Ground state of 9 particles with the Yukawa repulsion exp(−2r)/r in a 3D harmonic trap

9 identical classical particles move in 3 dimensions, each with the energy U = ρ²/2 at distance ρ from the centre. Each of the 36 pairs adds v = exp(−2r)/r, with r the straight-line distance. Enclose the lowest energy E₀ over all configurations.

Bounds are rounded outwards (lower ones down, upper ones up). Gaps come from the printed bounds.

The tangent in r² at r = 1.33 gives v ≥ 0.14883 − 0.05441r² (rounded outwards). As Σ_pairs r² ≤ 9 Σρ², each particle is left with U − 0.48969ρ² ≥ 0, and E₀ ≥ 5.357.

The best of 600 numerical descents (point group D3h), with its particles grouped by ρ, and with distances and energies from the unrounded positions:
particles | ρ | nearest r | ΣU | Σv within
9 | 0.92 to 0.96 | 1.065 | 3.921 | 2.336
The total, verified and rounded up, gives E₀ ≤ 6.257.

Let K(x, x′) = Σ_m K_m(ρ, ρ′) P_m(cos γ), with Legendre polynomials of the angle γ at the centre. If each K_m is a positive semidefinite form in a few functions of ρ, then Σ_ij K, with i = j included, is a sum of squares. Subtracting it and sharing the one-body terms among the pairs gives E₀ ≥ 36 min [v − 2K(x, x′) + W(x) + W(x′)] with W = [U − K(x, x)]/8. With functions adapted to the trial configuration above, a semidefinite program picks K at sampled positions, and the minimum is then bounded rigorously on small cells, and far out by the growth of U. Its dual, the relaxed optimum, is a pair distribution that no configuration need have. The table gives its (uncertified) particle count and mean ρ. Gaps are relative to 9a|v′(a)| = 3.11, with a = 1.07 the median nearest distance.
functions for m = 0, 1, … | relaxed optimum | lower bound | gap | seconds
3 1 | 9 at 0.88 | 5.430 | 27% | 4.1
3 1 1 1 | 9 at 0.87 | 5.800 | 15% | 4.3
4 2 2 1 1 1 | 9 at 0.93 | 6.224 | 1.1% | 5.5
5 3 2 2 2 1 1 | 9 at 0.93 | 6.224 | 1.1% | 6.2
5 4 3 3 2 2 1 1 1 0 1 | 9 at 0.93 | 6.237 | 0.64% | 6.3

A harmonic costs nothing on a thin shell where its own sum vanishes. On the trial's largest row, the unrounded angles give Σ_ij P_m(cos γ) = 0, 0.005, 0.43, 1.79, 29.84, 9.43, 0.1, 7.87, 3.87, 18.29 for m = 1 to 10. Of the best kernel's gap of 0.020 (with shares from unrounded values), 46% is the trial's Σ_ij K, led by m = 3 (45%). Passing from sampled positions to whole cells loses 3%, and the rest is pairs above the minimum.

In all, 6.237 ≤ E₀ ≤ 6.257, a gap of 0.64% against the tangent's 29%.